Lattice gas on the strained honeycomb lattice, with V₁, V₂, V₄ and W

The infinite strained honeycomb lattice has sites (0,0), (0,2), repeated with periods (1,3) and (−1,3), with metric R² = 4x² + y². Each site has an occupation n = 0 or 1, and H = Σ V nᵢnⱼ + Σ W nᵢnⱼnₖ, counting each pair once, with couplings labelled by symmetry class. W acts on every image of the triangle (1,−1), (0,0), (0,2) (2 per site).

class | R² | example | pairs per site
1 | 4 | (0,0) to (0,2) | 1/2
2 | 5 | (1,−1) to (0,0) | 1
4 | 16 | (0,0) to (2,0) | 1

Bound the least energy per site E₀ at each density θ from 0 to 1, for (V₁, V₂, V₄, W) = (6, 1, 4, 1), (5, 4, 2, −1), (6, −3, 4, 2), (4, 1, 1, −1) and (5, 3, 2, 1).

With spatial averages θ = ⟨n⟩, P = ⟨nᵢnⱼ⟩ and T = ⟨nᵢnⱼnₖ⟩, the energy per site is E = (1/2)V₁P₁ + V₂P₂ + V₄P₄ + 2WT. An inequality that holds in every state of a small cluster can be averaged over all the cluster's symmetry images. That makes it a linear constraint on these moments in any configuration, periodic or not. Below, a, b, c, … are the values on a cluster's sites, in order, and brackets give the classes of their pairs. Coexisting domains of two structures attain the chord between their points (θ, E). Kanamori's method proves a chord to be E₀ by writing E minus the chord as a sum of nonnegative terms.

For (6, 1, 4, 1), E = 3P₁ + P₂ + 4P₄ + 2T. A search of periodic cells suggests these structures, with moments (θ, P₁, P₂, P₄, T):
I: the empty lattice; (0, 0, 0, 0, 0); E = 0
II: particles only where 3x − y ≡ 0, 1 mod 9 (6-site cell); (1/3, 0, 0, 0, 0); E = 0
III: particles only where x + y ≡ 0 mod 4 (4-site cell); (1/2, 0, 1/4, 0, 0); E = 1/4
IV: vacancies only where 3x − y ≡ 0, 1 mod 9 (6-site cell); (2/3, 1/3, 1/3, 1/3, 1/6); E = 3
V: vacancies only at (0,0), (2,2), with periods (2,6), (−2,6) (8-site cell); (3/4, 1/2, 1/2, 1/2, 1/4); E = 9/2
VI: the full lattice; (1, 1, 1, 1, 1); E = 10

Chord I–II is exact, as E = 3P₁ + P₂ + 4P₄ + 2T ≥ 0.
On the triangle a (1,−1), b (0,0), c (2,0) [ab, ac in class 2; bc in 4], the integer N = a+b+c has ⟨N⟩ = 3θ and ⟨N²⟩ = 3θ + 4P₂ + 2P₄, so (N−1)(N−2) ≥ 0 gives L₁ = 1 − 3θ + 2P₂ + P₄ ≥ 0.
Chord II–III is exact, as E − ((3/2)θ − 1/2) = (1/2)L₁ + 3P₁ + (7/2)P₄ + 2T ≥ 0.
On (0,0), (2,0) [in class 4], L₂ = ⟨(1−a)(1−b)⟩ = 1 − 2θ + P₄ ≥ 0.
On (0,0), (0,2) [in class 1], L₃ = ⟨(1−a)(1−b)⟩ = 1 − 2θ + P₁ ≥ 0.
On the 4-site cluster a (−1,−1), b (1,−1), c (0,0), d (0,2) [cd in 1; ab in 4; acd, bcd in T], L₄ = ⟨abcd + (1−a)(1−b)(1−d) + d(1−a)(1−b)(1−c)⟩ = 1 − 2θ − P₁ + P₄ + 2T ≥ 0.
Chord III–IV is exact, as E − ((33/2)θ − 8) = (1/2)L₁ + (5/2)L₂ + 4L₃ + L₄ ≥ 0.
On (1,−1), (0,0) [in class 2], L₅ = ⟨(1−a)(1−b)⟩ = 1 − 2θ + P₂ ≥ 0.
Chord IV–V is exact, as E − (18θ − 9) = 3L₂ + 4L₃ + L₄ + L₅ ≥ 0.
On (1,−1), (0,0), (0,2) [bc in 1; ab in 2; abc in T], L₆ = ⟨b(1−a)(1−c)⟩ = θ − P₁ − P₂ + T ≥ 0.
Chord V–VI is exact, as E − (22θ − 12) = 4L₂ + 5L₃ + 3L₅ + 2L₆ ≥ 0.

So at chemical potential μ the ground state has θ = 1/3 for 0 < μ < 3/2, θ = 1/2 for 3/2 < μ < 33/2, θ = 2/3 for 33/2 < μ < 18 and θ = 3/4 for 18 < μ < 22. A linear program at fixed θ also bounds E₀, starting from the range that the one-site moment leaves each term alone (Fréchet's inequalities). The table gives its bound at the θ of II, III, IV and V as larger clusters are admitted, and the worst gap there, relative to the 2 by which III beats a random arrangement with the same θ, which has E = 9/4.

θ | 1/3 | 1/2 | 2/3 | 3/4 | gap
each term alone (Fréchet) | 0 | 0 | 8/3 | 9/2 | 17%
plus L on ≤ 3 sites | 0 | 1/4 | 8/3 | 9/2 | 17%
plus L on ≤ 4 sites | 0 | 1/4 | 3 | 9/2 | 0

For (5, 4, 2, −1), E = (5/2)P₁ + 4P₂ + 2P₄ − 2T. The candidates are:
I: θ = 0, E = 0
II: θ = 1/3, E = 0
VII: particles only where y ≡ 2 mod 3 (2-site cell); (1/2, 0, 0, 1/2, 0); E = 1
IV: θ = 2/3, E = 5/2
VI: θ = 1, E = 13/2

On (1,−1), (0,0), (0,2) [bc in class 1; abc in T], L₇ = ⟨bc(1−a)⟩ = P₁ − T ≥ 0.
Chord I–II is exact, as E = 2L₇ + (1/2)P₁ + 4P₂ + 2P₄ ≥ 0.
Chord II–VII is exact, as E − (6θ − 2) = 2L₁ + 2L₇ + (1/2)P₁ ≥ 0.
On a (−1,−1), b (1,−1), c (0,0), d (0,2) [cd in 1; ac, bc in 2; ab in 4; acd, bcd in T], L₈ = ⟨abc(1−d) + d(1−a)(1−b) + (1−a)(1−b)(1−c)(1−d)⟩ = 1 − 3θ + P₁ + 2P₂ + P₄ − 2T ≥ 0.
Chord VII–IV is exact, as E − (9θ − 7/2) = L₁ + (3/2)L₃ + L₈ ≥ 0.
Chord IV–VI is exact, as E − (12θ − 11/2) = L₂ + (3/2)L₃ + 2L₅ + L₈ ≥ 0.
So θ = 1/3 for 0 < μ < 6, θ = 1/2 for 6 < μ < 9 and θ = 2/3 for 9 < μ < 12.

For (6, −3, 4, 2), E = 3P₁ − 3P₂ + 4P₄ + 4T. The candidates are:
I: θ = 0, E = 0
III: θ = 1/2, E = −3/4
VIII: vacancies only where x + y ≡ 0 mod 3 (6-site cell); (2/3, 1/3, 1/2, 1/3, 1/6); E = 3/2
V: θ = 3/4, E = 3
VI: θ = 1, E = 8

On the sites of L₁, (b+c−a)(b+c−a−1) ≥ 0 gives L₉ = θ − 2P₂ + P₄ ≥ 0.
Chord I–III is exact, as E + (3/2)θ = (3/2)L₉ + 3P₁ + (5/2)P₄ + 4T ≥ 0.
Chord III–VIII is exact, as E − ((27/2)θ − 15/2) = (1/2)L₂ + 5L₃ + 2L₄ + (3/2)L₉ ≥ 0.
Chord VIII–V is exact, as E − (18θ − 21/2) = (7/2)L₂ + (13/2)L₃ + (1/2)L₄ + 3L₆ ≥ 0.
Chord V–VI is exact, as E − (20θ − 12) = 4L₂ + 7L₃ + L₅ + 4L₆ ≥ 0.
So θ = 1/2 for −3/2 < μ < 27/2, θ = 2/3 for 27/2 < μ < 18 and θ = 3/4 for 18 < μ < 20. At θ = 1/2 the linear program's bound, with Fréchet's inequalities always kept, drops from −3/4 to −3/2 without L₉. No other single L matters there.

For (4, 1, 1, −1), E = 2P₁ + P₂ + P₄ − 2T. The candidates are:
I: θ = 0, E = 0
II: θ = 1/3, E = 0
III: θ = 1/2, E = 1/4
VI: θ = 1, E = 2

Chord I–II is exact, as E = 2L₇ + P₂ + P₄ ≥ 0.
Chord II–III is exact, as E − ((3/2)θ − 1/2) = (1/2)L₁ + 2L₇ + (1/2)P₄ ≥ 0.
Chord III–VI is exact, as E − ((7/2)θ − 3/2) = (1/2)L₂ + (1/2)L₃ + L₇ + (1/2)L₈ ≥ 0.
So θ = 1/3 for 0 < μ < 3/2 and θ = 1/2 for 3/2 < μ < 7/2. At θ = 1/2 the linear program's bound drops from 1/4 to 0 without L₇. No other single L matters there.

For (5, 3, 2, 1), E = (5/2)P₁ + 3P₂ + 2P₄ + 2T. The candidates are:
I: θ = 0, E = 0
II: θ = 1/3, E = 0
III: θ = 1/2, E = 3/4
IX: vacancies only at (2,−4), (1,−1), (3,−1), (0,0), (4,2), (1,3), (3,3), (2,6), with periods (3,9), (−3,9) (18-site cell); (5/9, 1/9, 2/9, 2/9, 0); E = 25/18
X: vacancies only where 3x − 7y ≡ 0, 6, 22, 28, 30, 46 mod 48 (16-site cell); (5/8, 1/4, 1/4, 3/8, 1/16); E = 9/4
IV: θ = 2/3, E = 17/6
V: θ = 3/4, E = 17/4
VI: θ = 1, E = 19/2

Chord I–II is exact, as E = (5/2)P₁ + 3P₂ + 2P₄ + 2T ≥ 0.
Chord II–III is exact, as E − ((9/2)θ − 3/2) = (3/2)L₁ + (5/2)P₁ + (1/2)P₄ + 2T ≥ 0.
Chord III–IX is exact, as E − ((23/2)θ − 5) = (3/2)L₁ + 3L₃ + (1/2)L₄ + T ≥ 0.
On a (−1,−3), b (1,−3), c (−1,−1), d (1,−1), e (−2,0), f (0,0), g (2,0), k (−2,2), l (0,2), m (2,2), o (−1,3), p (1,3), add these lines, whose means follow the arrows:
  a + b − (c + d) − 2(e + g) − 4(k + m + o + p) − 6(f + l) → −32θ
  ek + gm → 2P₁
  2(ko + lo + lp + mp) + cf + df → 10P₂
  2(kl + lm + op) + ef + fg − 2ab → 6P₄
  fk + fm − (ad + bc) → 0, in a further class 5, with R² = 20
  2(ace + bdg + flo + flp) + acf + bdf + cek + dgm → 12T
Over 2¹² states the least sum is −14, so L₁₀ = 7 − 16θ + P₁ + 5P₂ + 3P₄ + 6T ≥ 0.
Chord IX–X is exact, as E − ((62/5)θ − 11/2) = L₁ + (27/10)L₃ + (2/5)L₄ + (1/5)L₁₀ ≥ 0.
Chord X–IV is exact, as E − (14θ − 13/2) = L₁ + (7/2)L₃ + L₄ + L₅ ≥ 0.
Chord IV–V is exact, as E − (17θ − 17/2) = L₂ + (7/2)L₃ + L₄ + 3L₅ ≥ 0.
Chord V–VI is exact, as E − (21θ − 23/2) = 2L₂ + (9/2)L₃ + 5L₅ + 2L₆ ≥ 0.
So θ = 1/3 for 0 < μ < 9/2, θ = 1/2 for 9/2 < μ < 23/2, θ = 5/9 for 23/2 < μ < 62/5, θ = 5/8 for 62/5 < μ < 14, θ = 2/3 for 14 < μ < 17 and θ = 3/4 for 17 < μ < 21.

The searches whose results were kept took 2 s.